Raising a lower bound with T1 and T2 operators, a few at a time: 5 electrons in 5 orbitals of the radical C#C[NH]

The radical C₂H₂N (SMILES C#C[NH], with its heavy atoms numbered from the left). Bond lengths in Å: C1–C2 1.24; C2–N 1.25; N–H5 1.01. We keep 5 electrons in 5 atom-centred combinations of ROHF/def2-SVP orbitals of the doublet, and freeze the other 16. They are 1 = sp(N→H5), 2 = s(H5), 3 = p(C2), 4 = p(N), 5 = p(C1).

Let a_p and b_p remove an up and a down electron from orbital p, and E_pq = a_p†a_q + b_p†b_q. Then H = Σ h_pq E_pq + ½ Σ (pq|rs) (E_pq E_rs − δ_qr E_ps) is defined by these rounded integrals, with h_pq = h_qp and (pq|rs) = (qp|rs) = (rs|pq). Any others are set to zero. That can drop small repulsion integrals, apart from their mean field, which we add to h. With that and the rounding, this H is only a model of the active space. Energies are in millihartree.
h11 = −2549, h22 = −1770, h33 = −1705, h44 = −2226, h55 = −1227, h12 = −444, h34 = −151, h35 = −150, h45 = 13
(11|11) = 929, (11|22) = 526, (11|33) = 348, (11|44) = 697, (11|55) = 200, (22|22) = 781, (22|33) = 248, (22|44) = 405, (22|55) = 161, (33|33) = 654, (33|44) = 364, (33|55) = 351, (44|44) = 699, (44|55) = 206, (55|55) = 601
(12|12) = 18, (13|13) = 2, (14|14) = 69, (24|24) = 6, (34|34) = 7, (35|35) = 7
(11|34) = −13, (11|35) = −12, (11|45) = 14, (22|12) = 33, (22|34) = −2, (22|35) = −5, (22|45) = 3, (33|34) = −11, (33|35) = −8, (44|12) = −13, (44|34) = −6, (44|35) = −12, (44|45) = 13, (55|34) = −12, (55|35) = −4, (55|45) = 10
(13|14) = −5, (14|15) = 2, (14|24) = 2

E₀ is the lowest energy of this finite-basis H for 5 electrons with total spin 1/2. ⟨H⟩ is linear in the moments γ_pq = ⟨E_pq⟩ and Γ(pq|rs) = ⟨E_pq E_rs⟩ − δ_qr γ_ps, the spin-free one- and two-electron reduced density matrices (RDMs). As H is real, we can take the state to be real, with γ_pq = γ_qp and Γ(pq|rs) = Γ(rs|pq) = Γ(qp|sr). Minimizing ⟨H⟩ over all values of the moments that meet a chosen set of necessary conditions is a semidefinite program, and gives a lower bound (the variational 2-RDM method, or bootstrap).

Our operators are the excitations E_pq, the triplet excitations M_pq = √6 b_p†a_q, the singlet pairs S_pq = b_q a_p + b_p a_q, the triplet pairs T_pq = √6 a_q a_p, the hole pairs S† and T†, and c_p = √2 a_p and c†. The square roots only clear fractions. Averaging a state over all directions of its spin leaves γ and Γ unchanged, so we always do so, for trial states too. Then γ and Γ determine the averages of our operators' products, through ⟨a_p†a_q⟩ = γ_pq/2, ⟨a_p†b_r†b_s a_q⟩ = [2Γ(pq|rs) + Γ(ps|rq)]/6 and ⟨a_p†a_r†a_s a_q⟩ = [Γ(pq|rs) − Γ(ps|rq)]/6, and the same with a and b exchanged.

The N-representability conditions that we impose are:
- Sum rules, two for the number of electrons and one for the total spin: Σ γ_pp = 5, Σ_r Γ(pq|rr) = 4γ_pq and Σ Γ(pq|qp) = −4.
- The square O†O has ⟨O†O⟩ ≥ 0 for every real combination O of the operators in a chosen basis, so that their moment matrix ⟨A†B⟩ is positive semidefinite. It has a block for each type of operator, and the constant 1 counts as type E. Complete blocks give the P (S, T), Q (S†, T†) and G (E, M) conditions.

For a cubic operator O, the three-body terms cancel in the anticommutator {O†, O} = O†O + OO†, which we take as its square. So ⟨{O†, O}⟩ ≥ 0 is one more condition on the same moments (Erdahl). Cubic operators in the basis get blocks of their own, with entries ⟨{A†, B}⟩. The blocks Ec and Ma hold the products E_pq c_r (spin 1/2) and M_pq a_r (spin 3/2), and if complete they give the T2 condition. Sc and Ta hold S_pq c_r (spin 1/2) and T_pq a_r (spin 3/2), and give T1. Not all are independent, as S_pq c_r + S_qr c_p + S_rp c_q = 0.

This H is small enough to diagonalize, so we do that first. To make a trial state, we take the main kets of the exact lowest state, and optimize and round their amplitudes. This trial state, which we don't normalize, gives an upper bound. In its kets, pq creates the singlet pair a_p†b_q† + a_q†b_p†, pp creates a_p†b_p†, and a lone p creates a_p†.
ψ = 200|11 44 5⟩ − 194|11 33 4⟩ + 192|12 44 5⟩ + 183|11 34 5⟩ − 179|12 33 4⟩ + 162|12 34 5⟩ − 149|11 35 4⟩ + 145|11 33 5⟩ − 132|12 35 4⟩ − 127|11 55 4⟩ + 127|22 44 5⟩ + 120|11 44 3⟩ + 119|12 44 3⟩ + 111|12 33 5⟩ − 107|12 55 4⟩ − 105|22 33 4⟩ + 93|22 34 5⟩ + 83|22 44 3⟩ − 75|22 35 4⟩ + 58|22 33 5⟩ − 58|22 55 4⟩ − 52|11 55 3⟩ − 38|12 55 3⟩ − 19|22 55 3⟩ − 11|14 33 2⟩ − 9|14 35 2⟩ + 8|14 23 5⟩ − 7|14 55 2⟩ − 7|33 44 5⟩ − 5|11 22 5⟩
Its energy is U ≈ −7144.133, and its correlation energy, counted from the determinant of its most occupied natural orbitals, is 52. The orbitals hold 1.26, 0.74, 0.98, 1.15 and 0.87 electrons. By the gap we mean U minus the lower bound, and by a gain or loss a rise or fall of the lower bound. We also use E₀ to judge our progress and decide when to stop.

We start with every linear and quadratic operator in the basis. The bound is then −7149.26.

At each step we look for single operators or small groups that would rule out the current minimizer, and shortlist them, mainly by cheap estimates that use ψ. We try each candidate by solving again, and keep the one that raises the bound most per operator. Those that we show or work through are picked afterwards: the winner, and a sample that favours large gains and violations. Choices are made before rounding, and ties or very near ties are broken arbitrarily. Gains, losses and computed bounds follow from the rounded gaps, so a very small gain or loss shows as zero. Moments, matrix entries, weights and other diagnostics are each rounded from unrounded values, so they can disagree in the last digits, or show as zero when small. Numbers are computed in floating point unless they are called proved. Proved bounds are rounded outwards, and the windows between them come from the printed numbers, as do percentages. By the minimizer we mean the optimal moments, taken near their analytic centre if they aren't unique.

In tables, O combines the new operators, and perhaps some already in the basis, so that its square has a negative average at the minimizer.

Steps 1 to 4, showing only what we keep:
step | gap | add | O | ⟨{O†, O}⟩ | in ψ | gain
1 | 5.13 | T34a5 | T34a5 | −0.018 | 0.0007 | 0.33
2 | 4.80 | M11a2, M42a4 | M11a2 + 0.07 M42a4 | −0.0084 | 0.0049 | 0.74
3 | 4.06 | S35c4, S44c3, S55c3 | S44c3 − S55c3 + 0.8 S35c4 | −0.076 | 0.0078 | 0.85
4 | 3.21 | S33c5 | S55c3 − 0.34 S35c4 − 0.3 S33c5 | −0.013 | 0.0044 | 0.41

The dual solution is a certificate: it writes ⟨H⟩ as the bound plus nonnegative terms, such as weighted squares. A term's slack is its value in ψ, so the slacks add up to the gap and show where the bound, or ψ, falls short. In a tight certificate, an operator's square can therefore have a large weight only if the operator nearly annihilates ψ. A certificate's split into squares isn't unique, so squares that we quote in different places can come from different splits. If a square averages to −v at the minimizer, forcing it up to zero should raise the bound by about kv²/2, where k is its stiffness. A new operator often gains more than that, since it allows other squares too. One extra solve gives the stiffness of every square: 1/k = gᵀ(∇²Φ)⁻¹g, where g is the gradient of that average with respect to the independent moments, and Φ = −μ Σ log det is the interior-point solver's barrier, summed over the blocks and scalar inequalities, at the central path's point with μ = gap/200.

Step 5. The gap is 2.801. We try 53 candidates, and show 8.
Terms with most slack, taking at most one from each block: the square of M11a2 + 0.06 M42a4 with weight 153 has 0.6; the square of E14 − 0.93 E41 + 0.63 E42 + 0.43 E24 + … with weight 15 has 0.34.
(a) The minimizer has Γ(13|24) = 0.028 (0.007 in ψ; coefficient 0 in ⟨H⟩). For A = T34a5 and B = T12a5,
⟨{A†, A}⟩ = 6 − 3γ33 − 3γ44 − 3γ55 + Γ(33|44) + Γ(33|55) − Γ(34|43) − Γ(35|53) + Γ(44|55) − Γ(45|54) = 0
⟨{A†, B}⟩ = Γ(13|24) − Γ(14|23) = 0.0073, ⟨{B†, B}⟩ = 6 − 3γ11 − 3γ22 − 3γ55 + Γ(11|22) + Γ(11|55) − Γ(12|21) − Γ(15|51) + Γ(22|55) − Γ(25|52) = 0.009
So O = A − 0.6B has ⟨{O†, O}⟩ = −0.0055, against 0.00049 in ψ.
Adding T12a5 would give the enlarged matrix the lowest eigenvalue −0.0042, whose eigenvector's square has stiffness 3300, which suggests a gain of 0.029. It gains 0.107.
(b) The minimizer has Γ(34|53) = 0.390 (0.385 in ψ; coefficient 0 in ⟨H⟩). For A = S44c3, B = S35c4, C = S33c5 and D = S12c4,
⟨{A†, A}⟩ = 8 − 4γ33 − 8γ44 + 4Γ(33|44) + 4Γ(44|44) = 0.2736
⟨{A†, B}⟩ = 2γ45 − 2Γ(33|45) − 2Γ(34|53) − 2Γ(44|45) = −0.5793, ⟨{B†, B}⟩ = 4 − 2γ33 − 2γ44 − 2γ55 + Γ(33|44) + 2Γ(33|55) + 2Γ(35|53) + Γ(44|55) = 1.522
⟨{A†, C}⟩ = −4Γ(34|54) = 0.1074, ⟨{B†, C}⟩ = 2γ34 − 2Γ(33|34) + 2Γ(35|54) = 0.259, ⟨{C†, C}⟩ = 8 − 8γ33 − 4γ55 + 4Γ(33|33) + 4Γ(33|55) = 0.845
⟨{A†, D}⟩ = −2Γ(13|24) − 2Γ(14|23) = −0.098, ⟨{B†, D}⟩ = 2Γ(13|25) + 2Γ(15|23) = −0.023, ⟨{C†, D}⟩ = 0, ⟨{D†, D}⟩ = 4 − 2γ11 − 2γ22 − 2γ44 + 2Γ(11|22) + Γ(11|44) + 2Γ(12|21) + Γ(22|44) = 2.18
So O = A + 0.4B − 0.26C + 0.05D has ⟨{O†, O}⟩ = −0.0042, against 0.0081 in ψ.
Adding S12c4 would give eigenvalue −0.0043 and stiffness 8200, so we expect 0.076. It gains 0.082.
Gains from other candidates: M41a4 → 0.084; S12c3 → 0.013; S12c5 → 0.052; S14c2 → 0.069; S24c1 → 0.080; S44c5 → 0.033.
We keep T12a5, which takes three electrons from sp(N→H5), s(H5) and p(C1).

Step 6. The gap is 2.694. We try 63 candidates, and show 13.
Slack in each block or other part of the certificate, leaving out any that rounds to zero: E 1.19, M 0.21, S 0.20, S† 0.35, Ma 0.51, Sc 0.18, Ta 0.05.
(a) The minimizer has Γ(14|41) = −0.764 (−0.743 in ψ; coefficient 69 in ⟨H⟩, counting every term with this moment). For A = M11a2, B = M42a4 and C = M41a4,
⟨{A†, A}⟩ = 3γ11 − 3Γ(11|11) − Γ(11|22) − 2Γ(12|21) = 0.00716
⟨{A†, B}⟩ = Γ(11|44) + 2Γ(14|41) = −0.1206, ⟨{B†, B}⟩ = 3γ44 − Γ(22|44) − 2Γ(24|42) − 3Γ(44|44) = 2.03
⟨{A†, C}⟩ = −Γ(12|44) − 2Γ(14|42) = −0.030, ⟨{B†, C}⟩ = −Γ(12|44) − 2Γ(14|42) = −0.03, ⟨{C†, C}⟩ = 3γ44 − Γ(11|44) − 2Γ(14|41) − 3Γ(44|44) = 2.28
So O = A + 0.06B + 0.01C has ⟨{O†, O}⟩ = −0.00041, against 0.0034 in ψ.
Adding M41a4 would give eigenvalue −0.00044 and stiffness 760000, so we expect 0.074. It gains 0.063.
(b) The minimizer has Γ(34|53) = 0.390 (0.385 in ψ; coefficient 0 in ⟨H⟩) and Γ(44|44) = 0.4258 (0.4279 in ψ). For A = S44c3, B = S35c4, C = S33c5 and D = S14c2,
⟨{A†, A}⟩ = 8 − 4γ33 − 8γ44 + 4Γ(33|44) + 4Γ(44|44) = 0.2741
⟨{A†, B}⟩ = 2γ45 − 2Γ(33|45) − 2Γ(34|53) − 2Γ(44|45) = −0.5808, ⟨{B†, B}⟩ = 4 − 2γ33 − 2γ44 − 2γ55 + Γ(33|44) + 2Γ(33|55) + 2Γ(35|53) + Γ(44|55) = 1.527
⟨{A†, C}⟩ = −4Γ(34|54) = 0.1074, ⟨{B†, C}⟩ = 2γ34 − 2Γ(33|34) + 2Γ(35|54) = 0.259, ⟨{C†, C}⟩ = 8 − 8γ33 − 4γ55 + 4Γ(33|33) + 4Γ(33|55) = 0.841
⟨{A†, D}⟩ = 2Γ(14|23) = 0.043, ⟨{B†, D}⟩ = −Γ(13|25) − Γ(15|23) = 0.011, ⟨{C†, D}⟩ = 0, ⟨{D†, D}⟩ = 4 − 2γ11 − 2γ22 − 2γ44 + Γ(11|22) + 2Γ(11|44) + 2Γ(14|41) + Γ(22|44) = 0.43
So O = A + 0.4B − 0.26C − 0.1D has ⟨{O†, O}⟩ = −0.0043, against 0.0076 in ψ.
Adding S14c2 would give eigenvalue −0.0042 and stiffness 7000, so we expect 0.062. It gains 0.070.
Gains from other candidates: M32a4 → 0.061; M41a2 → 0.017; S12c4 → 0.056; S13c2 → 0.008; S15c2 and S25c1 → 0.081; S22c5 → 0.014; S24c1 → 0.046; S25c1 → 0.023; S34c5 → 0.014; T12a3 → 0.003; T12a4 → 0.050.
We keep S14c2, which takes three electrons from sp(N→H5), s(H5) and p(N).

Step 7. The gap is 2.624. We try 51 candidates, and show 7.
For A = S11c2,
⟨{A†, A}⟩ = 8 − 8γ11 − 4γ22 + 4Γ(11|11) + 4Γ(11|22) = −0.00069
So O = A has ⟨{O†, O}⟩ = −0.00069, against 0.00071 in ψ.
Adding S11c2 would give eigenvalue −0.00069 and stiffness 42000, so we expect 0.010. It gains 0.011.
Other candidates:
add | lowest eigenvector of the enlarged matrix | eigenvalue −v | eigenvector's square in ψ | k | kv²/2 | gain
S12c3 | 0.9 S44c3 + 0.4 S35c4 − 0.2 S55c3 − 0.013 S12c3 + … | −0.00038 | 0.0055 | 21000 | 0.002 | 0.009
S12c4 | 0.7 S14c2 − 0.6 S44c3 + 0.3 S12c4 − 0.3 S35c4 + … | −0.0031 | 0.0052 | 18000 | 0.086 | 0.098
S15c2, S25c1 | 0.6 S15c2 − 0.6 S25c1 + 0.5 S55c3 − 0.2 S35c4 + … | −0.011 | 0.0011 | 590 | 0.036 | 0.060
S24c1 | 0.6 S44c3 − 0.6 S14c2 + 0.4 S24c1 + 0.3 S35c4 + … | −0.0048 | 0.0074 | 5100 | 0.059 | 0.098
S45c3 | 0.7 S45c3 + 0.5 S55c3 − 0.4 S35c4 − 0.3 S44c3 + … | −0.0013 | 0.0030 | 2500 | 0.002 | 0.005
T12a4 | 0.8 T12a4 + 0.5 T34a5 − 0.2 T12a5 | −0.0081 | 0.00009 | 1100 | 0.036 | 0.043
We keep S12c4, which takes three electrons from sp(N→H5), s(H5) and p(N). To see why S14c2 and S12c4 go together, note that S14c2|12 35 4⟩ = −0.5 S12c4|12 35 4⟩ and S14c2|14 35 2⟩ = S12c4|12 35 4⟩. In ψ, |12 35 4⟩ and |14 35 2⟩ have amplitudes −132 and −9, so they cancel in S14c2 + 0.43 S12c4. Its square averages to 0.0040 in ψ, against 0.48 for S14c2 alone. The new certificate has S12c4 in the square of S14c2 − 0.96 S44c3 + 0.77 S55c3 + 0.4 S12c4 + …, with weight 19.

Step 8. The gap is 2.526. We try 43 candidates, and show 10.
(a) The minimizer has Γ(24|42) = −0.372 (−0.403 in ψ; coefficient 6 in ⟨H⟩) and Γ(22|44) = 0.886 (0.879 in ψ). For A = M41a2,
⟨{A†, A}⟩ = 3γ44 + Γ(11|22) − 2Γ(11|44) − Γ(12|21) − Γ(14|41) − 2Γ(22|44) − Γ(24|42) = −0.0056
So O = A has ⟨{O†, O}⟩ = −0.0056, against 0.00053 in ψ.
Adding M41a2 would give eigenvalue −0.0056 and stiffness 8300, so we expect 0.13. It gains 0.233.
(b) The minimizer has Γ(24|42) = −0.372 (−0.403 in ψ; coefficient 6 in ⟨H⟩). For A = T12a4,
⟨{A†, A}⟩ = 6 − 3γ11 − 3γ22 − 3γ44 + Γ(11|22) + Γ(11|44) − Γ(12|21) − Γ(14|41) + Γ(22|44) − Γ(24|42) = −0.007
So O = A has ⟨{O†, O}⟩ = −0.0070, against 0 in ψ.
Adding T12a4 would give eigenvalue −0.0091 and stiffness 1600, so we expect 0.066. It gains 0.307.
Gains from other candidates: E51c2 and E52c1 → 0.052; S11c2 → 0.014; S11c3 → 0.017; S12c3 → 0.029; S15c2 and S25c1 → 0.068; S22c3 → 0.014; S45c3 → 0.004; T12a3 → 0.003.
We keep T12a4, which takes three electrons from sp(N→H5), s(H5) and p(N). The new certificate has T12a4 in the square of T12a4 + 0.05 T12a5, with weight 107, and its cross terms with T12a4 supply 10 of the coefficient 28 of Γ(11|45) in ⟨H⟩.

Step 9. The gap is 2.219. We try 45 candidates, and show 11.
(a) The minimizer has Γ(24|42) = −0.383 (−0.403 in ψ; coefficient 6 in ⟨H⟩) and Γ(22|44) = 0.889 (0.879 in ψ). For A = M41a2,
⟨{A†, A}⟩ = 3γ44 + Γ(11|22) − 2Γ(11|44) − Γ(12|21) − Γ(14|41) − 2Γ(22|44) − Γ(24|42) = −0.0012
So O = A has ⟨{O†, O}⟩ = −0.0012, against 0.00053 in ψ.
Adding M41a2 would give eigenvalue −0.0012 and stiffness 84000, so we expect 0.060. It gains 0.066.
(b) The minimizer has Γ(14|41) = −0.761 (−0.743 in ψ; coefficient 69 in ⟨H⟩) and Γ(11|44) = 1.409 (1.417 in ψ). For A = S14c2, B = S12c4 and C = S12c3,
⟨{A†, A}⟩ = 4 − 2γ11 − 2γ22 − 2γ44 + Γ(11|22) + 2Γ(11|44) + 2Γ(14|41) + Γ(22|44) = 0.43291
⟨{A†, B}⟩ = −2 + γ11 + γ22 + γ44 − Γ(11|22) − Γ(11|44) − Γ(12|21) − Γ(14|41) + Γ(24|42) = −0.97076, ⟨{B†, B}⟩ = 4 − 2γ11 − 2γ22 − 2γ44 + 2Γ(11|22) + Γ(11|44) + 2Γ(12|21) + Γ(22|44) = 2.1770
⟨{A†, C}⟩ = γ34 − Γ(11|34) − Γ(13|41) + Γ(23|42) = −0.029, ⟨{B†, C}⟩ = −2γ34 + Γ(11|34) + Γ(22|34) = 0.001, ⟨{C†, C}⟩ = 4 − 2γ11 − 2γ22 − 2γ33 + 2Γ(11|22) + Γ(11|33) + 2Γ(12|21) + Γ(22|33) = 2.18
So O = A + 0.45B + 0.01C has ⟨{O†, O}⟩ = −0.00028, against 0.0016 in ψ.
Adding S12c3 would give eigenvalue −0.00031 and stiffness 710000, so we expect 0.034. It gains 0.037.
(c) The minimizer has Γ(33|33) = 0.373 (0.377 in ψ) and Γ(33|35) = 0.3310 (0.3333 in ψ; coefficient −16 in ⟨H⟩). For A = S33c5, B = S44c5 and C = S55c3,
⟨{A†, A}⟩ = 8 − 8γ33 − 4γ55 + 4Γ(33|33) + 4Γ(33|55) = 0.849
⟨{A†, B}⟩ = 4Γ(34|34) = 0.7572, ⟨{B†, B}⟩ = 8 − 8γ44 − 4γ55 + 4Γ(44|44) + 4Γ(44|55) = 0.847
⟨{A†, C}⟩ = 4γ35 − 4Γ(33|35) − 4Γ(35|55) = 0.3091, ⟨{B†, C}⟩ = −4Γ(34|54) = 0.100, ⟨{C†, C}⟩ = 8 − 4γ33 − 8γ55 + 4Γ(33|55) + 4Γ(55|55) = 0.276
So O = A − 0.8B − 0.8C has ⟨{O†, O}⟩ = −0.010, against 0.011 in ψ.
Adding S44c5 would give eigenvalue −0.0076 and stiffness 3700, so we expect 0.11. It gains 0.169.
Gains from other candidates: E51c2 and E52c1 → 0.050; M31a2 → 0.020; S11c3 → 0.054; S13c2 → 0.041; S22c1 and S34c2 → 0.089; S22c3 → 0.035; S55c4 → 0.085; T12a3 → 0.027.
We keep S44c5, which takes three electrons from p(N) and p(C1).

Step 10. The gap is 2.050. We try 25 candidates, and show 10.
Terms with most slack: the square of S14c2 − 0.47 S44c3 + 0.44 S12c4 − 0.18 S35c4 + … with weight 156 has 0.6; the square of E12 − 0.97 E11 + 0.92 E22 + 0.78 + … with weight 146 has 0.29; the square of S33 − 0.48 S55 − 0.4 S34 − 0.36 S35 + … with weight 57 has 0.15.
(a) The minimizer has Γ(22|55) = 0.628 (0.634 in ψ) and Γ(15|51) = −0.564 (−0.559 in ψ; coefficient 0 in ⟨H⟩). For A = S15c2 and B = S25c1,
⟨{A†, A}⟩ = 4 − 2γ11 − 2γ22 − 2γ55 + Γ(11|22) + 2Γ(11|55) + 2Γ(15|51) + Γ(22|55) = 0.524
⟨{A†, B}⟩ = −2 + γ11 + γ22 + γ55 − Γ(11|55) + Γ(12|21) − Γ(15|51) − Γ(22|55) − Γ(25|52) = 0.5473, ⟨{B†, B}⟩ = 4 − 2γ11 − 2γ22 − 2γ55 + Γ(11|22) + Γ(11|55) + 2Γ(22|55) + 2Γ(25|52) = 0.557
So O = A − B has ⟨{O†, O}⟩ = −0.014, against 0.0028 in ψ.
Adding S15c2 and S25c1 would give eigenvalue −0.0072 and stiffness 2000, so we expect 0.052. They gain 0.087, and separately they gain 0.008 and 0.006.
(b) The minimizer has Γ(14|41) = −0.758 (−0.743 in ψ; coefficient 69 in ⟨H⟩) and Γ(11|44) = 1.409 (1.417 in ψ). For A = S14c2, B = S12c4 and C = S11c3,
⟨{A†, A}⟩ = 4 − 2γ11 − 2γ22 − 2γ44 + Γ(11|22) + 2Γ(11|44) + 2Γ(14|41) + Γ(22|44) = 0.43800
⟨{A†, B}⟩ = −2 + γ11 + γ22 + γ44 − Γ(11|22) − Γ(11|44) − Γ(12|21) − Γ(14|41) + Γ(24|42) = −0.9763, ⟨{B†, B}⟩ = 4 − 2γ11 − 2γ22 − 2γ44 + 2Γ(11|22) + Γ(11|44) + 2Γ(12|21) + Γ(22|44) = 2.1760
⟨{A†, C}⟩ = 2Γ(14|32) = −0.676, ⟨{B†, C}⟩ = 2Γ(12|34) = 1.447, ⟨{C†, C}⟩ = 8 − 8γ11 − 4γ33 + 4Γ(11|11) + 4Γ(11|33) = 1.86
So O = A + 0.43B + 0.03C has ⟨{O†, O}⟩ = −0.00083, against 0.0015 in ψ.
Adding S11c3 would give eigenvalue −0.00078 and stiffness 120000, so we expect 0.037. It gains 0.057.
(c) The minimizer has Γ(13|31) = −0.595 (−0.606 in ψ; coefficient 2 in ⟨H⟩). For A = M31a2,
⟨{A†, A}⟩ = 3γ33 + Γ(11|22) − 2Γ(11|33) − Γ(12|21) − Γ(13|31) − 2Γ(22|33) − Γ(23|32) = −0.0021
So O = A has ⟨{O†, O}⟩ = −0.0021, against 0.0017 in ψ.
Adding M31a2 would give eigenvalue −0.0021 and stiffness 8100, so we expect 0.018. It gains 0.017.
Gains from other candidates: M31a4, M32a4 and M52a4 → 0.010; S11c4 → 0.037; S13c2 → 0.052; S33c4 → 0.096; S45c3 → 0.002; S55c4 → 0.024; T12a3 → 0.036.
We keep S33c4, which takes three electrons from p(C2) and p(N).

Step 11. The gap is 1.954. We try 26 candidates, and show 9.
Slack by part: E 0.58, M 0.14, S 0.22, S† 0.24, Sc 0.73, Ta 0.04.
(a) The minimizer has Γ(33|33) = 0.3742 (0.3769 in ψ) and Γ(33|35) = 0.3314 (0.3333 in ψ; coefficient −16 in ⟨H⟩). For A = S35c4, B = S34c5, C = S33c4 and D = S44c5,
⟨{A†, A}⟩ = 4 − 2γ33 − 2γ44 − 2γ55 + Γ(33|44) + 2Γ(33|55) + 2Γ(35|53) + Γ(44|55) = 1.5051
⟨{A†, B}⟩ = −2 + γ33 + γ44 + γ55 − Γ(33|44) − Γ(33|55) − Γ(34|43) − Γ(35|53) + Γ(45|54) = −1.6170, ⟨{B†, B}⟩ = 4 − 2γ33 − 2γ44 − 2γ55 + 2Γ(33|44) + Γ(33|55) + 2Γ(34|43) + Γ(44|55) = 1.7365
⟨{A†, C}⟩ = −4γ35 + 4Γ(33|35) + 2Γ(35|44) = 0.2364, ⟨{B†, C}⟩ = 2γ35 − 2Γ(33|35) + 2Γ(34|45) = −0.2562, ⟨{C†, C}⟩ = 8 − 8γ33 − 4γ44 + 4Γ(33|33) + 4Γ(33|44) = 0.7095
⟨{A†, D}⟩ = 2γ34 − 2Γ(34|44) − 2Γ(34|55) − 2Γ(35|54) = −0.2595, ⟨{B†, D}⟩ = −4γ34 + 4Γ(34|44) + 2Γ(34|55) = 0.2772, ⟨{C†, D}⟩ = −4Γ(34|35) = −0.7765, ⟨{D†, D}⟩ = 8 − 8γ44 − 4γ55 + 4Γ(44|44) + 4Γ(44|55) = 0.8507
So O = A + 0.93B + 0.8C + 0.76D has ⟨{O†, O}⟩ = −0.0050, against 0.0049 in ψ.
Adding S34c5 would give eigenvalue −0.0021 and stiffness 22000, so we expect 0.049. It gains 0.069.
(b) The minimizer has Γ(22|55) = 0.628 (0.634 in ψ) and Γ(15|51) = −0.565 (−0.559 in ψ; coefficient 0 in ⟨H⟩). For A = S15c2 and B = S25c1,
⟨{A†, A}⟩ = 4 − 2γ11 − 2γ22 − 2γ55 + Γ(11|22) + 2Γ(11|55) + 2Γ(15|51) + Γ(22|55) = 0.523
⟨{A†, B}⟩ = −2 + γ11 + γ22 + γ55 − Γ(11|55) + Γ(12|21) − Γ(15|51) − Γ(22|55) − Γ(25|52) = 0.5474, ⟨{B†, B}⟩ = 4 − 2γ11 − 2γ22 − 2γ55 + Γ(11|22) + Γ(11|55) + 2Γ(22|55) + 2Γ(25|52) = 0.559
So O = A − B has ⟨{O†, O}⟩ = −0.013, against 0.0028 in ψ.
Adding S15c2 and S25c1 would give eigenvalue −0.0069 and stiffness 2200, so we expect 0.052. They gain 0.082, and separately they gain 0.005 and 0.004.
Gains from other candidates: E51c2 and E52c1 → 0.040; M31a2 → 0.010; S12c3 → 0.053; S13c2 → 0.057; S45c3 → 0.069; S55c4 → 0.065; T12a3 → 0.030.
We keep S34c5, which takes three electrons from p(C2), p(N) and p(C1).

Step 12. The gap is 1.885. We try 22 candidates.
As a check, we then solve for each operator not yet in block Sc, with these gains: S11c2 → 0.000; S11c3 → 0.055; S11c4 → 0.044; S11c5 → 0.050; S12c3 → 0.087; S12c5 → 0.014; S13c2 → 0.090; S13c4 → 0.000; S13c5 → 0.000; S14c3 → 0.000; S14c5 → 0.000; S15c2 → 0.013; S15c3 → 0.000; S15c4 → 0.000; S22c1 → 0.002; S22c3 → 0.053; S22c4 → 0.021; S22c5 → 0.031; S23c1 → 0.061; S23c4 → 0.000; S23c5 → 0.000; S24c1 → 0.000; S24c3 → 0.000; S24c5 → 0.000; S25c1 → 0.015; S25c3 → 0.000; S25c4 → 0.000; S33c1 → 0.000; S33c2 → 0.000; S34c1 → 0.000; S34c2 → 0.000; S35c1 → 0.000; S35c2 → 0.000; S44c1 → 0.000; S44c2 → 0.000; S45c1 → 0.000; S45c2 → 0.000; S45c3 → 0.000; S55c1 → 0.000; S55c2 → 0.000; S55c4 → 0.077.
The best of these is also the best of our candidates. We keep S13c2, which takes three electrons from sp(N→H5), s(H5) and p(C2).

Step 13. The gap is 1.795. We try 24 candidates, and show 9.
add | eigenvector | −v | in ψ | k | kv²/2 | gain
M31a2 | M31a2 | −0.0013 | 0.0017 | 7600 | 0.006 | 0.009
S11c4 | 0.8 S44c3 + 0.3 S14c2 + 0.3 S35c4 + 0.03 S11c4 + … | −0.00057 | 0.0025 | 110000 | 0.018 | 0.029
S15c2, S22c3 | 0.8 S14c2 − 0.5 S44c3 + 0.2 S12c4 + 0.2 S15c2 + … | −0.0040 | 0.0051 | 7600 | 0.061 | 0.174
S15c2, S22c3, S25c1 | 0.7 S15c2 − 0.5 S25c1 + 0.3 S14c2 − 0.2 S44c3 + … | −0.010 | 0.0029 | 1400 | 0.070 | 0.261
S15c2, S25c1 | 0.7 S15c2 − 0.7 S25c1 − 0.1 S35c4 − 0.09 S34c5 + … | −0.0066 | 0.0010 | 2700 | 0.059 | 0.089
S22c1, S33c1, S34c2 | S22c1 + 0.04 S34c2 − 0.018 S33c1 | −0.0020 | 0.00087 | 27000 | 0.054 | 0.039
S22c3 | 0.8 S14c2 − 0.4 S55c3 + 0.3 S12c4 + 0.03 S22c3 + … | −0.00066 | 0.0018 | 160000 | 0.035 | 0.077
S23c1 | 0.8 S14c2 + 0.4 S12c4 − 0.2 S23c1 + 0.2 S13c2 + … | −0.0014 | 0.0013 | 3200 | 0.003 | 0.012
T12a3 | 0.8 T12a3 − 0.6 T12a4 + 0.2 T12a5 − 0.06 T34a5 | −0.0046 | 0.00085 | 1700 | 0.018 | 0.023
We keep S15c2 and S22c3.

Step 14. The gap is 1.621. We try 21 candidates, and show 9.
(a) The minimizer has Γ(13|31) = −0.596 (−0.606 in ψ; coefficient 2 in ⟨H⟩). For A = M31a2,
⟨{A†, A}⟩ = 3γ33 + Γ(11|22) − 2Γ(11|33) − Γ(12|21) − Γ(13|31) − 2Γ(22|33) − Γ(23|32) = −0.0018
So O = A has ⟨{O†, O}⟩ = −0.0018, against 0.0017 in ψ.
Adding M31a2 would give eigenvalue −0.0018 and stiffness 7900, so we expect 0.013. It gains 0.012.
(b) The minimizer has Γ(13|31) = −0.596 (−0.606 in ψ; coefficient 2 in ⟨H⟩) and Γ(24|42) = −0.391 (−0.403 in ψ; coefficient 6 in ⟨H⟩). For A = T12a3 and B = T12a4,
⟨{A†, A}⟩ = 6 − 3γ11 − 3γ22 − 3γ33 + Γ(11|22) + Γ(11|33) − Γ(12|21) − Γ(13|31) + Γ(22|33) − Γ(23|32) = −0.0021
⟨{A†, B}⟩ = −3γ34 + Γ(11|34) − Γ(13|41) + Γ(22|34) − Γ(23|42) = 0.0033, ⟨{B†, B}⟩ = 6 − 3γ11 − 3γ22 − 3γ44 + Γ(11|22) + Γ(11|44) − Γ(12|21) − Γ(14|41) + Γ(22|44) − Γ(24|42) = 0
So O = A − 0.7B has ⟨{O†, O}⟩ = −0.0067, against 0.0012 in ψ.
Adding T12a3 would give eigenvalue −0.0046 and stiffness 2100, so we expect 0.022. It gains 0.039.
(c) The minimizer has Γ(14|41) = −0.753 (−0.743 in ψ; coefficient 69 in ⟨H⟩) and Γ(11|44) = 1.409 (1.417 in ψ). For A = S14c2, B = S12c4, C = S15c2 and D = S11c3,
⟨{A†, A}⟩ = 4 − 2γ11 − 2γ22 − 2γ44 + Γ(11|22) + 2Γ(11|44) + 2Γ(14|41) + Γ(22|44) = 0.44940
⟨{A†, B}⟩ = −2 + γ11 + γ22 + γ44 − Γ(11|22) − Γ(11|44) − Γ(12|21) − Γ(14|41) + Γ(24|42) = −0.9890, ⟨{B†, B}⟩ = 4 − 2γ11 − 2γ22 − 2γ44 + 2Γ(11|22) + Γ(11|44) + 2Γ(12|21) + Γ(22|44) = 2.1775
⟨{A†, C}⟩ = −2γ45 + 2Γ(11|45) + 2Γ(14|51) + Γ(22|45) = 0.0045, ⟨{B†, C}⟩ = γ45 − Γ(11|45) − Γ(14|51) + Γ(24|52) = −0.005, ⟨{C†, C}⟩ = 4 − 2γ11 − 2γ22 − 2γ55 + Γ(11|22) + 2Γ(11|55) + 2Γ(15|51) + Γ(22|55) = 0.537
⟨{A†, D}⟩ = 2Γ(14|32) = −0.6732, ⟨{B†, D}⟩ = 2Γ(12|34) = 1.431, ⟨{C†, D}⟩ = 2Γ(15|32) = −0.593, ⟨{D†, D}⟩ = 8 − 8γ11 − 4γ33 + 4Γ(11|11) + 4Γ(11|33) = 1.85
So O = A + 0.4B + 0.1C + 0.08D has ⟨{O†, O}⟩ = −0.0013, against 0.0022 in ψ.
Adding S11c3 would give eigenvalue −0.0072 and stiffness 1900, so we expect 0.049. It gains 0.094.
Gains from other candidates: S11c3, S12c3 and S25c1 → 0.191; S11c3 and S25c1 → 0.156; S12c5 → 0.087; S23c1 → 0.016; S25c1 → 0.087; S55c4 → 0.089.
We keep S11c3, which takes three electrons from sp(N→H5) and p(C2). The new certificate has S11c3 in the square of S14c2 + 0.42 S12c4 − 0.22 S34c5 + 0.08 S11c3 + 0.07 S33c4 + …, with weight 55, and its cross terms with S11c3 supply −2.7 of the coefficient −10 of Γ(13|14) in ⟨H⟩.

Step 15. The gap is 1.527. We try 22 candidates, and show 10.
Terms with most slack: the square of S14c2 − 0.45 S44c3 + 0.41 S12c4 − 0.26 S35c4 + … with weight 158 has 0.34; the square of E11 − 0.91 E12 − 0.7 E22 − 0.97 + … with weight 199 has 0.24; the square of S33 + 0.94 S45 − 0.82 S35 − 0.68 S34 + … with weight 26 has 0.12.
(a) The minimizer has Γ(33|33) = 0.3749 (0.3769 in ψ). For A = S33c4, B = S55c4, C = S34c5 and D = S13c2,
⟨{A†, A}⟩ = 8 − 8γ33 − 4γ44 + 4Γ(33|33) + 4Γ(33|44) = 0.7120
⟨{A†, B}⟩ = 4Γ(35|35) = 0.63643, ⟨{B†, B}⟩ = 8 − 4γ44 − 8γ55 + 4Γ(44|55) + 4Γ(55|55) = 0.7111
⟨{A†, C}⟩ = 2γ35 − 2Γ(33|35) + 2Γ(34|45) = −0.2548, ⟨{B†, C}⟩ = 2γ35 − 2Γ(34|45) − 2Γ(35|44) − 2Γ(35|55) = 0.2553, ⟨{C†, C}⟩ = 4 − 2γ33 − 2γ44 − 2γ55 + 2Γ(33|44) + Γ(33|55) + 2Γ(34|43) + Γ(44|55) = 1.722
⟨{A†, D}⟩ = 2Γ(13|24) = 0.027, ⟨{B†, D}⟩ = 0, ⟨{C†, D}⟩ = Γ(14|25) = −0.001, ⟨{D†, D}⟩ = 4 − 2γ11 − 2γ22 − 2γ33 + Γ(11|22) + 2Γ(11|33) + 2Γ(13|31) + Γ(22|33) = 0.61
So O = A − B + 0.3C − 0.04D has ⟨{O†, O}⟩ = −0.0020, against 0.0025 in ψ.
Adding S55c4 would give eigenvalue −0.0021 and stiffness 8700, so we expect 0.019. It gains 0.081.
(b) The minimizer has Γ(13|31) = −0.593 (−0.606 in ψ; coefficient 2 in ⟨H⟩) and Γ(24|42) = −0.392 (−0.403 in ψ; coefficient 6 in ⟨H⟩). For A = T12a3 and B = T12a4,
⟨{A†, A}⟩ = 6 − 3γ11 − 3γ22 − 3γ33 + Γ(11|22) + Γ(11|33) − Γ(12|21) − Γ(13|31) + Γ(22|33) − Γ(23|32) = −0.0017
⟨{A†, B}⟩ = −3γ34 + Γ(11|34) − Γ(13|41) + Γ(22|34) − Γ(23|42) = 0.0017, ⟨{B†, B}⟩ = 6 − 3γ11 − 3γ22 − 3γ44 + Γ(11|22) + Γ(11|44) − Γ(12|21) − Γ(14|41) + Γ(22|44) − Γ(24|42) = 0
So O = A − 0.6B has ⟨{O†, O}⟩ = −0.0037, against 0.0012 in ψ.
Adding T12a3 would give eigenvalue −0.0034 and stiffness 1700, so we expect 0.010. It gains 0.021.
(c) The minimizer has Γ(25|52) = −0.315 (−0.309 in ψ; coefficient 0 in ⟨H⟩) and Γ(11|55) = 1.107 (1.099 in ψ). For A = E51c2 and B = E52c1,
⟨{A†, A}⟩ = 2γ55 + Γ(11|22) + 2Γ(15|51) − Γ(22|55) = 0.539
⟨{A†, B}⟩ = −γ55 + Γ(12|21) − Γ(15|51) − Γ(25|52) = 0.5467, ⟨{B†, B}⟩ = 2γ55 + Γ(11|22) − Γ(11|55) + 2Γ(25|52) = 0.543
So O = A − B has ⟨{O†, O}⟩ = −0.011, against 0.0028 in ψ.
Adding E51c2 and E52c1 would give eigenvalue −0.0055 and stiffness 2000, so we expect 0.030. They gain 0.020, though neither helps alone.
Gains from other candidates: M12a4, M21a4 and M31a2 → 0.016; S11c4 → 0.019; S12c3 → 0.017; S22c4 → 0.025; S22c5 → 0.006; S23c1 → 0.017; S25c1 → 0.062.
We keep S55c4, which takes three electrons from p(N) and p(C1).

Step 16. The gap is 1.446. We try 21 candidates, and show 10.
(a) The minimizer has Γ(22|55) = 0.627 (0.634 in ψ) and Γ(25|52) = −0.313 (−0.309 in ψ; coefficient 0 in ⟨H⟩). For A = S15c2 and B = S12c5,
⟨{A†, A}⟩ = 4 − 2γ11 − 2γ22 − 2γ55 + Γ(11|22) + 2Γ(11|55) + 2Γ(15|51) + Γ(22|55) = 0.5373
⟨{A†, B}⟩ = −2 + γ11 + γ22 + γ55 − Γ(11|22) − Γ(11|55) − Γ(12|21) − Γ(15|51) + Γ(25|52) = −1.0839, ⟨{B†, B}⟩ = 4 − 2γ11 − 2γ22 − 2γ55 + 2Γ(11|22) + Γ(11|55) + 2Γ(12|21) + Γ(22|55) = 2.176
So O = A + 0.5B has ⟨{O†, O}⟩ = −0.0026, against 0.00070 in ψ.
Adding S12c5 would give eigenvalue −0.0028 and stiffness 3600, so we expect 0.014. It gains 0.062.
(b) The minimizer has Γ(22|55) = 0.627 (0.634 in ψ) and Γ(25|52) = −0.313 (−0.309 in ψ; coefficient 0 in ⟨H⟩). For A = S15c2 and B = S25c1,
⟨{A†, A}⟩ = 4 − 2γ11 − 2γ22 − 2γ55 + Γ(11|22) + 2Γ(11|55) + 2Γ(15|51) + Γ(22|55) = 0.537
⟨{A†, B}⟩ = −2 + γ11 + γ22 + γ55 − Γ(11|55) + Γ(12|21) − Γ(15|51) − Γ(22|55) − Γ(25|52) = 0.5465, ⟨{B†, B}⟩ = 4 − 2γ11 − 2γ22 − 2γ55 + Γ(11|22) + Γ(11|55) + 2Γ(22|55) + 2Γ(25|52) = 0.546
So O = A − B has ⟨{O†, O}⟩ = −0.010, against 0.0028 in ψ.
Adding S25c1 would give eigenvalue −0.0063 and stiffness 910, so we expect 0.018. It gains 0.062.
(c) The minimizer has Γ(23|32) = −0.388 (−0.377 in ψ; coefficient 0 in ⟨H⟩) and Γ(13|42) = −0.334 (−0.326 in ψ; coefficient 0 in ⟨H⟩). For A = S23c1, B = S11c3, C = S22c3 and D = S14c2,
⟨{A†, A}⟩ = 4 − 2γ11 − 2γ22 − 2γ33 + Γ(11|22) + Γ(11|33) + 2Γ(22|33) + 2Γ(23|32) = 0.4916
⟨{A†, B}⟩ = 2γ12 − 2Γ(11|12) − 2Γ(12|33) − 2Γ(13|32) = −0.26300, ⟨{B†, B}⟩ = 8 − 8γ11 − 4γ33 + 4Γ(11|11) + 4Γ(11|33) = 1.8511
⟨{A†, C}⟩ = 2γ12 − 2Γ(12|22) + 2Γ(13|32) = 0.29949, ⟨{B†, C}⟩ = 4Γ(12|12) = 1.48395, ⟨{C†, C}⟩ = 8 − 8γ22 − 4γ33 + 4Γ(22|22) + 4Γ(22|33) = 1.7826
⟨{A†, D}⟩ = γ34 − Γ(11|34) − Γ(13|41) − Γ(22|34) − Γ(23|42) = 0.0006, ⟨{B†, D}⟩ = 2Γ(14|32) = −0.6603, ⟨{C†, D}⟩ = −2Γ(12|43) − 2Γ(13|42) = −0.5684, ⟨{D†, D}⟩ = 4 − 2γ11 − 2γ22 − 2γ44 + Γ(11|22) + 2Γ(11|44) + 2Γ(14|41) + Γ(22|44) = 0.451
So O = A + 0.92B − 0.84C + 0.3D has ⟨{O†, O}⟩ = −0.0015, against 0.017 in ψ.
Adding S23c1 would give eigenvalue −0.0054 and stiffness 330, so we expect 0.005. It gains 0.010.
Gains from other candidates: E51c2 and E52c1 → 0.016; M11a4 and M31a2 → 0.005; M12a4, M21a4 and M31a2 → 0.010; S11c5 and S22c5 → 0.041; S12c3 → 0.010; S22c5 → 0.008; T12a3 → 0.025.
We keep S12c5, which takes three electrons from sp(N→H5), s(H5) and p(C1). Note that S15c2|12 34 5⟩ = −0.5 S12c5|12 34 5⟩ and S15c2|14 35 2⟩ = −0.5 S12c5|12 34 5⟩. In ψ, |12 34 5⟩ and |14 35 2⟩ have amplitudes 162 and −9, so they cancel in S15c2 + 0.47 S12c5. Its square averages to 0.0016 in ψ, against 0.53 for S15c2 alone. The new certificate has S12c5 in the square of S33c4 − 0.96 S15c2 + 0.93 S34c5 − 0.49 S12c5 + …, with weight 18.

Step 17. The gap is 1.384. We try 16 candidates, and show 4.
Slack by part: E 0.48, M 0.08, S 0.09, S† 0.06, Sc 0.63, Ta 0.04.
Gains from some candidates: M12a3 and M41a2 → 0.001; S11c5 → 0.039; S23c1 → 0.028; T12a3 → 0.002.
A larger group can help where its members can't. So when progress is slow, we may also add many of a block's operators at once, and repeatedly drop those that the certificate needs least. Of the groups along the way that are small enough for one step (never over 14) and keep over 15% of the gain that the pruning starts with, we take the one that gains most per operator. Blocks that are hardly violated or lack fewer than four operators are left out. A dash means that the operators added gain too little to be worth pruning, or that pruning left no such group. In block Ec the pruning starts from only 64 of the missing operators.
block | lowest eigenvalue if complete | missing operators | gain from all | group left by pruning | its gain | per operator
Ec | −0.020 | 125 | 0.922 | – | – | –
Ma | −0.016 | 48 | 0.227 | M11a3, M11a5, M12a4, M12a5, M21a3, M21a5, M33a4, M33a5, M41a2, M43a4, M43a5, M44a5, M53a4, M53a5 | 0.094 | 0.0067
Sc | −0.020 | 35 | 0.516 | S11c4, S11c5, S22c1, S23c1, S33c1, S33c2, S34c1, S34c2, S35c1, S35c2, S44c1, S44c2, S55c1, S55c2 | 0.421 | 0.030
Ta | −0.0013 | 7 | 0.002 | – | – | –
We keep S11c5, which takes three electrons from sp(N→H5) and p(C1).

Step 18. The gap is 1.345. We try 16 candidates, and show 6.
add | eigenvector | −v | in ψ | k | kv²/2 | gain
M22a3, M31a2, M41a2 | 0.9 M41a2 − 0.5 M31a2 − 0.018 M22a3 | −0.0020 | 0.00065 | 2800 | 0.006 | 0.015
M22a3, M41a2 | M41a2 − 0.016 M22a3 | −0.00046 | 0.00034 | 100000 | 0.011 | 0.011
S11c4 | 0.7 S44c3 − 0.3 S33c4 − 0.3 S44c5 + 0.04 S11c4 + … | −0.00058 | 0.0014 | 79000 | 0.013 | 0.026
S12c3 | 0.6 S13c2 + 0.5 S12c3 − 0.3 S11c3 + 0.3 S22c3 + … | −0.0051 | 0.0020 | 1200 | 0.016 | 0.059
S23c1 | 0.7 S23c1 + 0.3 S11c3 − 0.3 S22c3 − 0.3 S13c2 + … | −0.0090 | 0.0033 | 380 | 0.015 | 0.059
T12a3 | 0.8 T12a4 − 0.6 T12a3 + 0.1 T34a5 + 0.07 T12a5 | −0.0021 | 0.00040 | 2500 | 0.006 | 0.008
We keep S12c3, which takes three electrons from sp(N→H5), s(H5) and p(C2). The new certificate has S12c3 in the square of S13c2 + 0.54 S12c3 − 0.52 S44c5 + 0.4 S44c3 + …, with weight 48.

Step 19. The gap is 1.286. We try 17 candidates, and show 7.
add | eigenvector | −v | in ψ | k | kv²/2 | gain
M12a3, M21a3, M41a2 | M41a2 − 0.04 M12a3 − 0.03 M21a3 | −0.00060 | 0.00039 | 100000 | 0.018 | 0.019
S11c4, S22c4 | 0.5 S44c3 − 0.4 S22c4 + 0.3 S11c4 + 0.3 S33c4 + … | −0.0036 | 0.0024 | 1900 | 0.012 | 0.058
S11c4, S22c4, S22c5 | 0.4 S22c4 − 0.4 S44c3 − 0.3 S11c4 − 0.3 S15c2 + … | −0.0044 | 0.0022 | 1200 | 0.012 | 0.088
S22c4 | 0.7 S13c2 + 0.5 S12c3 − 0.3 S55c4 − 0.07 S22c4 + … | −0.00084 | 0.0023 | 47000 | 0.017 | 0.040
S22c4, S22c5 | 0.4 S55c3 − 0.4 S14c2 + 0.3 S15c2 + 0.3 S13c2 + … | −0.0021 | 0.0027 | 2100 | 0.005 | 0.059
S22c5 | 0.6 S55c3 − 0.4 S14c2 + 0.4 S15c2 + 0.2 S22c5 + … | −0.0012 | 0.0017 | 2100 | 0.002 | 0.007
T12a3 | 0.9 T12a4 + 0.3 T34a5 − 0.3 T12a3 − 0.09 T12a5 | −0.00020 | 0.00012 | 200000 | 0.004 | 0.010
We keep S22c4, which takes three electrons from s(H5) and p(N).

Step 20. The gap is 1.246. We try 13 candidates, and show 6.
Gains from some candidates: M11a5, M12a3 and M41a2 → 0.003; M12a3, M21a3 and M41a2 → 0.024; S11c4 → 0.018; S22c1 → 0.003; S22c5 → 0.019; T12a3 → 0.012.
We again add many operators at once and prune them. In block Ec the pruning starts from only 64 of the missing operators.
block | lowest eigenvalue if complete | missing operators | gain from all | group left by pruning | its gain | per operator
Ec | −0.017 | 125 | 0.791 | – | – | –
Ma | −0.0038 | 48 | 0.165 | M12a4, M21a5, M22a3, M41a2, M43a4, M43a5, M44a5, M53a4, M53a5, M54a5 | 0.042 | 0.0042
Sc | −0.017 | 32 | 0.378 | S22c1, S33c1, S33c2, S34c1, S34c2, S35c1, S35c2, S44c1, S44c2, S55c1, S55c2 | 0.280 | 0.025
Ta | −0.00030 | 7 | 0.012 | – | – | –
We keep S22c1, S33c1, S33c2, S34c1, S34c2, S35c1, S35c2, S44c1, S44c2, S55c1 and S55c2.

At steps 5, 6 and 11 we also tried adding many operators at once and pruning them, but got no better small group. With 34 operators added, the bound is −7145.099 and the gap is 0.966. We stop here to keep the program small.

To judge what completing one block would gain, we can add up kv²/2 over the negative eigenvectors that it would have at the last minimizer:
block | lowest eigenvalue | Σ kv²/2 | gain
Ec | −0.0058 | 0.87 | 0.511
Ma | −0.0025 | 0.068 | 0.119
Sc | −0.0047 | 0.12 | 0.098
Ta | −0.00043 | 0.008 | 0.019
Completing every cubic block would leave a gap of 0.419.

To see which of the first 18 choices still matter, we take each out of the final basis in turn:
operators | gain when added | loss if removed now
T34a5 | 0.33 | 0.035
M11a2, M42a4 | 0.74 | 0.000
S35c4, S44c3, S55c3 | 0.85 | 1.222
S33c5 | 0.41 | 0.261
T12a5 | 0.107 | 0.012
S14c2 | 0.070 | 0.774
S12c4 | 0.098 | 0.749
T12a4 | 0.307 | 0.027
S44c5 | 0.169 | 0.103
S33c4 | 0.096 | 0.120
S34c5 | 0.069 | 0.060
S13c2 | 0.090 | 0.126
S15c2, S22c3 | 0.174 | 0.275
S11c3 | 0.094 | 0.010
S55c4 | 0.081 | 0.054
S12c5 | 0.062 | 0.161
S11c5 | 0.039 | 0.073
S12c3 | 0.059 | 0.088

The sum-of-squares certificate for the conditions that we chose, rounded to rational numbers and verified in exact arithmetic, proves E₀ ≥ −7145.099. These are some of its main squares:
weight | operator | slack
155 | S14c2 + 0.41 S12c4 − 0.34 S44c3 + 0.11 S34c5 + … | 0.13
72 | S15c2 − 0.65 S35c4 − 0.56 S34c5 + 0.49 S12c5 + … | 0.06
64 | S13c2 + 0.57 S12c3 − 0.36 S44c5 − 0.35 S55c4 + … | 0.09
36 | S55c3 − 0.61 S44c3 + 0.43 S34c5 − 0.32 S33c5 + … | 0.03
11 | S44c2 − 0.71 S33c2 − 0.57 S34c2 + 0.56 S55c2 + … | 0.12
8.1 | S33c1 − 0.95 S55c1 − 0.64 S44c1 − 0.63 S35c1 + … | 0.12

With the trial state, we have proved −7145.099 ≤ E₀ ≤ −7144.132, a window of 0.967, or 1.9% of ψ's correlation energy. Our earlier diagonalization gave E₀ ≈ −7144.202, so the lower bound is off by 0.897 and the upper by 0.070.